The transverse-field Ising model on a ring of 7 with a dangling site on each vertex, at Γ = 4

With Pauli matrices on 14 sites, H = C − Γ Σ Xᵢ and C = Σ J ZᵢZⱼ over 14 bonds:
J = 2 on 1–8, 2–9, 3–10, 4–11, 5–12, 6–13, 7–14
J = 1 on 1–2, 1–7, 2–3, 3–4, 4–5, 5–6, 6–7
Bound the lowest energy E₀.

Bounds are rounded outwards (lower ones down, upper ones up), and the values g(b) are rounded down before they are summed. Errors come from the printed bounds.

C is least, −19, in 14 configurations, such as {2,4,6,7,8,10,12} down, which frustrates 6–7. So −19 − 14×4 = −75 ≤ E₀ ≤ −56, the energy with every X = 1. Give each site half of its bonds' energy, of size at most ½Σ|J|. Xᵢ anticommutes with that, so E₀ ≥ −7×√(4² + 1²) − 7×√(4² + 2²) ≥ −60.167.

No off-diagonal element is positive, so E₀ ≥ min Hψ/ψ over configurations, for any ψ > 0 (Barta). Take ψ = r^(C/2) with r = 0.8873. If flipping site i raises C by 2bᵢ, then Hψ/ψ = Σ g(bᵢ) with g(b) = −b/2 − 4×0.8873ᵇ, which is at least −4.48 at b = 4, −4.15 at 2, −4 at 0, −4.081 at −2, −4.454 at −4. The worst configuration at each value of C:
C | configurations | down spins of the worst | Hψ/ψ
−19 | 14 | {2,4,6,7,8,10,12} | 5g(4) + 9g(2) ≥ −59.75
−15 | 168 | {2,4,6,8,10,12} | 5g(4) + 7g(2) + 2g(−2) ≥ −59.612
−11 | 826 | {2,4,7,8,10} | 5g(4) + 5g(2) + 4g(−2) ≥ −59.474
−7 | 2256 | {2,4,8,10,12} | 3g(4) + 7g(2) + 2g(−2) + 2g(−4) ≥ −59.56
−3 | 3836 | {2,4,8,10} | 3g(4) + 5g(2) + 4g(−2) + 2g(−4) ≥ −59.422
1 | 4256 | {2,7,8} | 3g(4) + 3g(2) + 6g(−2) + 2g(−4) ≥ −59.284
5 | 3108 | {2,8,10} | g(4) + 5g(2) + 4g(−2) + 4g(−4) ≥ −59.37
9 | 1456 | {2,8} | g(4) + 3g(2) + 6g(−2) + 4g(−4) ≥ −59.232
13 | 406 | {1} | g(4) + g(2) + 8g(−2) + 4g(−4) ≥ −59.094
17 | 56 | {8} | g(2) + g(0) + 6g(−2) + 6g(−4) ≥ −59.36
21 | 2 | {} | 7g(−2) + 7g(−4) ≥ −59.745
So Barta's bound is E₀ ≥ −59.75.

The eigenvector certifies −58.19079 ≤ E₀ ≤ −58.19078. It has mean X ≈ 0.96, and weight ≈ 0.0084 on the 14 minima of C. Optimized Barta and Rayleigh bounds, with sizes counted after symmetry, and errors from that upper end relative to the 2.19078 that it gains below −56:
  log ψ ∝ C (1 parameter): −59.739 (71%) and −58.174 (0.77%)
  a weight per bond (2 parameters): −59.620 (65%) and −58.174 (0.77%)
  + ZᵢZⱼ at distance 2 (4 parameters): −58.445 (12%) and −58.19008 (0.032%)
  + all ZᵢZⱼ (10 parameters, 0.1 s): −58.293 (4.7%) and −58.19071 (<0.01%)
  + any function of each bᵢ (11 parameters, 0.1 s): −58.223 (1.5%) and −58.19077 (<0.01%)
Minimizing ⟨H⟩ subject only to ⟨O†O⟩ ≥ 0 needs no enumeration. It gives −58.226 (1.6%; 32 moments) with O spanned by 1 and single Paulis, −58.226 (1.6%; 53 moments) with bond ZZ too and −58.19118 (0.018%; 242 moments, 0.3 s) with all bond strings.

The two simple lower bounds at other fields, each retuned, with wC shared out among the sites and the rest bounded by C's minimum:
Γ | w | anticommutation ≥ | r | Barta ≥ | E₀ ≤
0.25 | 0.35 | −20.57 | 0.48 | −19.59 | −19.24
1 | 1 | −25.56 | 0.691 | −24.44 | −22.66
3 | 1 | −47.38 | 0.8558 | −46.83 | −44.92
10 | 1 | −141.74 | 0.9518 | −141.57 | −140.87